Order of two Bloch levels at M in a hexagonal lattice with space group P6₃/mcm

A particle in the infinite continuum has H = −∇² + V, with

V = −0.6 C₁ − 0.3 C₂ + 0.5 C₃
C₁ = cos 2z
C₂ = [cos x + cos y + cos(x − y)] cos 2z
C₃ = [sin(2x − y) − sin(x − 2y) − sin(x + y)] sin z

The coordinates are the phases bᵢ·r of the cell's reciprocal basis, so ∇² = ∂x² + ∂x∂y + ∂y² + 0.5∂z², with energies in units of ħ²b₁²/2m. Reciprocal vectors G = (h, j, l) have integer entries, and |G|² = h² + hj + j² + 0.5l².

At Bloch vector k = (1/2, 0, 0), sector A is even under (x, y, z) → (x, y, −z + π) and (x, x − y, z + π), and odd under (−x, −x + y, z). Sector B is even under (−x, −x + y, z), (−x, −y, −z) and (x, x − y, z + π). Bound their lowest levels, E_A and E_B, and Δ = E_B − E_A.

Bounds are rounded outwards (lower ones down, upper ones up), and each term in a sum's upper bound is rounded up. Percentages, and bounds on Δ for this V, come from the printed numbers.

Term by term V ≥ −(0.6×1 + 0.3×3 + 0.5×3) = −3, and subdividing the cell proves V ≥ v = −1.51.

Sector A has symmetrized waves of kinetic energy 0.25, 1.75, 2.25, …, of which seven are needed.

function | kinetic energy t | mean square
f₁ = sin(x/2) | 0.25 | 1/2
f₂ = cos(3x/2 − y) sin z − cos(x/2 + y) sin z | 2.25 | 1/2
f₃ = sin(x/2) cos 2z | 2.25 | 1/4
f₄ = sin(3x/2 − y) cos 2z + sin(x/2 + y) cos 2z | 3.75 | 1/2
f₅ = cos(3x/2 − 2y) sin z − cos(x/2 − 2y) sin z | 3.75 | 1/2
f₆ = sin(3x/2) cos 2z | 4.25 | 1/4
f₇ = cos(5x/2 − y) sin z − cos(3x/2 + y) sin z | 5.25 | 1/2

C₁f₁ = f₃
C₂f₁ = −(1/2) f₃ + (1/2) f₄ + (1/2) f₆
C₃f₁ = (1/2) f₂ + (1/2) f₅ − (1/2) f₇
Vf₁ = 0.25 f₂ − 0.45 f₃ − 0.15 f₄ + 0.25 f₅ − 0.15 f₆ − 0.25 f₇

So f₁ has energy θ = 0.25, and squared couplings (after normalization) w₂ = 0.25² = 0.0625, w₃ = 0.45²/2 = 0.10125, w₄ = 0.15² = 0.0225, w₅ = 0.25² = 0.0625, w₆ = 0.15²/2 = 0.01125 and w₇ = 0.25² = 0.0625. W = V − v is nonnegative with mean 1.51 in f₁, so Cauchy–Schwarz gives W ≥ |Wf₁⟩⟨Wf₁|/⟨f₁, Wf₁⟩ (Aronszajn). This rank-one term lifts the lowest level of −∇² + v from −1.26 to at least E, for any E between that and the next level, 0.24, at which Σ w/(t + v − E) ≤ 1.51²/(E + 1.26) − 1.51. At E = 0 the left side is 0.16375/0.74 + 0.085/2.24 + 0.01125/2.74 + 0.0625/3.74 ≤ 0.222 + 0.038 + 0.005 + 0.017 = 0.282 and the right is at least 0.299, so E_A ≥ 0. V averages 0 in f₃, so f₁ + u f₃ has energy (0.25 − 0.45 u + 1.125 u²)/(1 + 0.5 u²), and u = 0.22 gives E_A ≤ 0.21.

Sector B starts at t = 0.25, 0.75, 1.25, …, of which eight are needed.

function | t | mean square
g₁ = cos(x/2) | 0.25 | 1/2
g₂ = sin(3x/2 − y) sin z − sin(x/2 + y) sin z | 2.25 | 1/2
g₃ = cos(x/2) cos 2z | 2.25 | 1/4
g₄ = cos(x/2 − y) cos 2z | 2.75 | 1/4
g₅ = cos(3x/2 − y) cos 2z + cos(x/2 + y) cos 2z | 3.75 | 1/2
g₆ = sin(3x/2 − 2y) sin z + sin(x/2 − 2y) sin z | 3.75 | 1/2
g₇ = cos(3x/2) cos 2z | 4.25 | 1/4
g₈ = sin(5x/2 − y) sin z − sin(3x/2 + y) sin z | 5.25 | 1/2

C₁g₁ = g₃
C₂g₁ = (1/2) g₃ + g₄ + (1/2) g₅ + (1/2) g₇
C₃g₁ = (1/2) g₂ − (1/2) g₆ + (1/2) g₈
Vg₁ = 0.25 g₂ − 0.75 g₃ − 0.3 g₄ − 0.15 g₅ − 0.25 g₆ − 0.15 g₇ + 0.25 g₈

Here θ = 0.25, and w₂ = 0.25² = 0.0625, w₃ = 0.75²/2 = 0.28125, w₄ = 0.3²/2 = 0.045, w₅ = 0.15² = 0.0225, w₆ = 0.25² = 0.0625, w₇ = 0.15²/2 = 0.01125 and w₈ = 0.25² = 0.0625. Now W has mean 1.51, and E = −0.77 lies between −1.26 and −0.76. The sum is 0.34375/1.51 + 0.045/2.01 + 0.085/3.01 + 0.01125/3.51 + 0.0625/4.51 ≤ 0.228 + 0.023 + 0.029 + 0.004 + 0.014 = 0.298, against 1.51²/0.49 − 1.51 ≥ 3.143, so E_B ≥ −0.77. V averages 0 in g₃, so g₁ + u g₃ has energy (0.25 − 0.75 u + 1.125 u²)/(1 + 0.5 u²), and u = 0.35 gives E_B ≤ 0.12.

So far −0.98 ≤ Δ ≤ 0.12, which leaves the order open. Now let P project on a sector's n functions of least kinetic energy, listed above or not. Ritz's upper bound ignores the rest. Schur's lower bound keeps the couplings to them, but lowers V to −1.51 among them. Aronszajn's lowers W = V + 1.51 ≥ 0 to WP(PWP)⁻¹PW, and also bounds the second level, which Temple's inequality needs.

sector | n | Ritz (upper) | Schur | Aronszajn | Temple | (upper − best lower)/splitting | time
A | 1 | 0.25 | −0.03 | 0.01 | no bound | 226% | 8 ms
A | 5 | 0.179 | 0.122 | 0.127 | 0.070 | 49% | 9 ms
A | 13 | 0.1474 | 0.1451 | 0.1452 | 0.1380 | 2.1% | 11 ms
A | 30 | 0.14588 | 0.14568 | 0.14568 | 0.14453 | 0.19% | 14 ms
A | 66 | 0.1457113 | 0.1457100 | 0.1457100 | 0.1456956 | 0.0012% | 25 ms
B | 1 | 0.25 | −0.77 | −0.77 | no bound | 962% | 6 ms
B | 3 | 0.25 | −0.24 | −0.13 | no bound | 358% | 9 ms
B | 7 | 0.097 | −0.014 | 0.004 | −0.373 | 88% | 8 ms
B | 17 | 0.0438 | 0.0386 | 0.0388 | −0.0173 | 4.7% | 9 ms
B | 38 | 0.03993 | 0.03963 | 0.03963 | 0.03482 | 0.28% | 19 ms
B | 88 | 0.0396752 | 0.0396725 | 0.0396725 | 0.0395850 | 0.0025% | 42 ms
B | 200 | 0.03967272 | 0.03967271 | 0.03967271 | 0.03967265 | 9.4×10⁻⁶% | 0.2 s

Hence −0.10603859 ≤ Δ ≤ −0.10603728, and B is lower. Among all the levels at this k (uncertified), E_A is band 2 and E_B is band 1.

First-order perturbation theory gives Δ = 0, missing the splitting. Second order gives 0.25 − 0.16375/2 − 0.085/3.5 − 0.01125/4 − 0.0625/5 ≈ 0.129 for A, which is provably too low, by about 16% of |Δ|. For B it gives 0.25 − 0.34375/2 − 0.045/2.5 − 0.085/3.5 − 0.01125/4 − 0.0625/5 ≈ 0.021, which is provably too low, by about 18% of |Δ|.

By Hellmann–Feynman, ⟨C⟩ is a level's slope in that term's amplitude. Every term has mean 0 in f₁ and g₁. The means in the converged states are uncertified, and the last column is proved.

term | mean in state A | in state B | Δ without the term
C₁ | 0.19 | 0.34 | [−0.0123, −0.0122]
C₂ | −0.02 | 0.45 | [−0.000001, 0.000001]
C₃ | −0.18 | −0.14 | [−0.117, −0.116]